BHe⁶⁺ at a bond length of 3, lowest δ state: a two-sided bound from Temple's inequality, and the terms that raise the lower bound

An electron moves around two fixed nuclei on the z axis: A, of charge 5, at z = −1.5, and B, of charge 2, at z = 1.5. The boron nucleus is A, not B. The electron's distances are a from A and b from B. E is the lowest level with angular momentum 2 about the z axis. In atomic units, without the constant Coulomb energy between A and B,
  H = −∇²/2 + V, with V = −5/a − 2/b.
The task is to bound E from both sides, without a basis set. Proved bounds are rounded outwards at each step, starting from unrounded values. The window and the final percentages come from the printed energies, and a number after “at most” is rounded up.

Use the prolate spheroidal coordinates λ = (a + b)/3 and μ = (a − b)/3, and let p = λ² − μ², so that λ ≥ 1, −1 ≤ μ ≤ 1 and V = 2μ/p − 14λ/(3p). The lowest state is unique and has no nodes beyond those that its symmetry forces, so it is χ times a function of λ and μ, where χ = (x + iy)². As ∇²χ = 0, ∇²(χf) = χΔf, where Δf = ∇²f + 2∇χ·∇f/χ. Then
  |∇λ|² = 4(λ² − 1)/(9p), |∇μ|² = 4(1 − μ²)/(9p), ∇λ·∇μ = 0, Δλ = 8λ/(3p), Δμ = −8μ/(3p).

Let E₁ be the next level among states of this form, or the start of their continuum if there is none. On these states (H − E)(H − E₁) ≥ 0, as no level lies between. For a trial state with mean ⟨H⟩ < E₁ and variance σ² = ⟨H²⟩ − ⟨H⟩², that gives
  ⟨H⟩ − σ²/(E₁ − ⟨H⟩) ≤ E ≤ ⟨H⟩ (Temple's inequality).
E₁ may be replaced by a proved lower bound that is still above ⟨H⟩, but not by a variational estimate, which is too high. So first bound E₁ from below.

Give the nuclei shares κ₁ and κ₂ of the kinetic energy, with κ₁ + κ₂ = 1. The two parts are hydrogen-like, with levels −25/(2κ₁n²) and −2/(κ₂n²) for n ≥ 3. At the best split, these add up to −(5/n₁ + 2/n₂)²/2. By Weyl's inequality, n₁ = n₂ = 3 bounds the lowest level, and n₁ = 4, n₂ = 3 the second. This proves E₁ ≥ −529/288 ≥ −1.837.

That argument ignores how much the two nuclei's lowest orbitals overlap. The Birman–Schwinger principle uses it. Let T = (k² − ∇²)/2. The eigenvalues of T⁻¹(1/a) are 1/(kn) for n ≥ 3, and the largest belongs to the Sturmian χ exp(−ka). So in the inner product ⟨f|T|g⟩,
  kT⁻¹(5/a + 2/b) ≤ 7/4 + (5Π₁ + 2Π₂)/12,
where Π₁ and Π₂ project on the two nuclei's Sturmians. Their overlap is O = (1 + w + 2w²/5 + w³/15) exp(−w), with w = 3k, so the second largest eigenvalue of 5Π₁ + 2Π₂ is Λ = 3.5 − √(2.25 + 10O²). At most one level lies below −k²/2 if 7/4 + Λ/12 ≤ k. Iterate, working from unrounded values and rounding k up:
  k | O | Λ | 7/4 + Λ/12
  1.92 | 0.1033 | 1.9649 | 1.9137
The condition holds at k = 1.92, which proves E₁ ≥ −1.844.

The better of these is E₁ ≥ −1.837. Now take ψ = χP exp(−S). For any function g,
  H(χg exp(−S)) = χ(Wg + ∇S·∇g − Δg/2) exp(−S), with W = V + ΔS/2 − |∇S|²/2.
The variance is the mean square of Hψ/ψ − ⟨H⟩, the deviation of the local energy. Each round shows how much of it lies in a few regions, but chooses its term by scanning a fixed list of 14 terms for P and 3 for S. A constant in a denominator is tried at two values, and the better is used. Terms are ranked by the lower bound that they give. The best term, one of the next four, the one with the lowest ⟨H⟩ and a few drawn at random are shortlisted and optimized more thoroughly, and the best of them is kept. A large variational calculation, which is no part of the proof, is done first to set the regions and the constants, to measure gains and to judge when to stop.
The tables below are only computed. Those of the shortlists use unrounded values, and leave out near-ties with the best. For each state that is kept, P is optimized again after S is rounded, and ⟨H⟩ and σ² are enclosed by quadrature with rigorous error bounds.

Start with S = 2.76λ + 2.16μ and P = 1. The local energy is
  W = −1.6928(λ² − 1)/p − 1.0368(1 − μ²)/p − 74λ/(75p) − 0.88μ/p,
so its mean and variance follow from those of its terms, which are shown rounded:
  term | mean | covariances with the terms so far
  (λ² − 1)/p | 0.72094 | 0.02354
  (1 − μ²)/p | 0.27906 | −0.02354, 0.02354
  λ/p | 0.66326 | −0.01968, 0.01968, 0.04345
  μ/p | −0.20092 | 0.00463, −0.00463, −0.03260, 0.03488
Then ⟨H⟩ ≈ −1.98734 and σ² ≤ 0.00270. Temple's correction is at most 0.00270/0.150 ≤ 0.0180, which proves −2.0054 ≤ E ≤ −1.9873.

Round 1. Of five regions, which may overlap, those with the most variance are:
  region | probability | share of σ² | mean deviation there
  a < 1 | 6% | 12% | −0.003
  μ < −0.8 | 9% | 10% | −0.039
  μ > 0 | 6% | 63% | −0.12
With S = αλ + βμ, some shortlisted terms for P have these values of ∇S·∇g − Δg/2:
  g = μ⁵: (20(5μ⁵ − 2μ³) + 20β(μ⁴ − μ⁶))/(9p)
  g = μ/λ: (4μ/λ³ + 4αμ/λ² + 4β/λ + 20μ/λ − 4αμ − 4βμ²/λ)/(9p)
  g = μ³: (12(4μ³ − μ) + 12β(μ² − μ⁴))/(9p)
  g = λ²μ²: (−4λ² + 4μ² − 8αλμ² + 8βλ²μ + 8αλ³μ² − 8βλ²μ³)/(9p)
  g = μ²: (−4 + 8βμ + 28μ² − 8βμ³)/(9p)
With all the parameters optimized again for each shortlisted term:
  term | its coefficient | ⟨H⟩ | σ² | lower bound
  μ⁵ in P | −0.077 | −1.988075 | 0.00200 | −2.0013
  μ/λ in P | 0.083 | −1.987244 | 0.00261 | −2.0046
  μ³ in P | −0.14 | −1.988485 | 0.00155 | −1.99870
  λ²μ² in P | 0.033 | −1.987681 | 0.00227 | −2.0028
  μ² in S | −0.26 | −1.989288 | 5.23×10⁻⁴ | −1.99272
  μ² in P | 0.33 | −1.989330 | 4.32×10⁻⁴ | −1.99216
Keep μ² in P. Rounded, S = 2.77λ + 1.82μ and P = 1 + 0.32μ².
Then ⟨H⟩ ≈ −1.989352 and σ² ≤ 4.32×10⁻⁴. Temple's correction is at most 4.32×10⁻⁴/0.152 ≤ 0.00285, which proves −1.99221 ≤ E ≤ −1.98935.

Round 2. Of five regions, which may overlap, those with the most variance are:
  region | probability | share of σ² | mean deviation there
  a < 1 | 6% | 18% | 0.018
  λ > 2.45 | 8% | 29% | 0.037
  μ > 0 | 8% | 21% | 0.005
With S = αλ + βμ, some shortlisted terms for P have these values of ∇S·∇g − Δg/2:
  g = λ³: (12λ − 12αλ² − 48λ³ + 12αλ⁴)/(9p)
  g = λ²: (4 − 8αλ − 28λ² + 8αλ³)/(9p)
  g = 1/(1 + λ): (4α(1 − λ²)/(1 + λ)² + 12λ/(1 + λ)² + 4(1 − λ²)/(1 + λ)³)/(9p)
With all the parameters optimized again for each shortlisted term:
  term | its coefficient | ⟨H⟩ | σ² | lower bound
  μ⁴ in S | 0.0098 | −1.989336 | 4.25×10⁻⁴ | −1.99213
  μ/λ in P | 0.096 | −1.989373 | 3.61×10⁻⁴ | −1.99174
  λ³ in P | −0.0058 | −1.989528 | 1.70×10⁻⁴ | −1.99064
  λ² in P | −0.028 | −1.989531 | 1.51×10⁻⁴ | −1.99052
  1/(1 + λ) in P | −0.60 | −1.989538 | 1.17×10⁻⁴ | −1.99030
Keep 1/(1 + λ) in P. Rounded, S = 2.87λ + 1.82μ and P = 1 + 0.24μ² − 0.58/(1 + λ).
Then ⟨H⟩ ≈ −1.9895304 and σ² ≤ 1.20×10⁻⁴. Temple's correction is at most 1.20×10⁻⁴/0.152 ≤ 7.90×10⁻⁴, which proves −1.990321 ≤ E ≤ −1.989530.

Round 3. Of five regions, which may overlap, those with the most variance are:
  region | probability | share of σ² | mean deviation there
  b < 1 | under 0.5% | 21% | −0.22
  μ < −0.8 | 8% | 12% | −0.005
  μ > 0 | 8% | 60% | 0.005
With S = αλ + βμ, some shortlisted terms for P have these values of ∇S·∇g − Δg/2:
  g = λμ: (4αμ(λ² − 1) + 4βλ(1 − μ²))/(9p)
  g = λ: (4α(λ² − 1) − 12λ)/(9p)
With all the parameters optimized again for each shortlisted term:
  term | its coefficient | ⟨H⟩ | σ² | lower bound
  μ³ in S | −0.026 | −1.989554 | 9.05×10⁻⁵ | −1.99015
  λμ in P | −0.043 | −1.989561 | 6.84×10⁻⁵ | −1.99001
  λ²μ² in P | 0.0088 | −1.989560 | 9.21×10⁻⁵ | −1.99016
  λ in P | −0.092 | −1.989566 | 8.16×10⁻⁵ | −1.99010
Keep λμ in P, although λ in P gives a lower ⟨H⟩. Rounded, S = 2.9λ + 1.74μ and P = 1 + 0.26μ² − 0.62/(1 + λ) − 0.045λμ.
Then ⟨H⟩ ≈ −1.9895604 and σ² ≤ 6.94×10⁻⁵. Temple's correction is at most 6.94×10⁻⁵/0.152 ≤ 4.57×10⁻⁴, which proves −1.990018 ≤ E ≤ −1.989560.
In one more round, the best term closes less than a fifth of the gap from the last table's best bound to the large calculation's E, so stop here.

The window is 4.6×10⁻⁴ wide, at most 2.4×10⁻⁴ of the binding energy below the continuum for this symmetry at 0. The large variational calculation gives E ≈ −1.989598 and E₁ ≤ −1.403 (computed). So 92% of the window lies below E, and a better bound on E₁ could cut Temple's correction by at most 74%.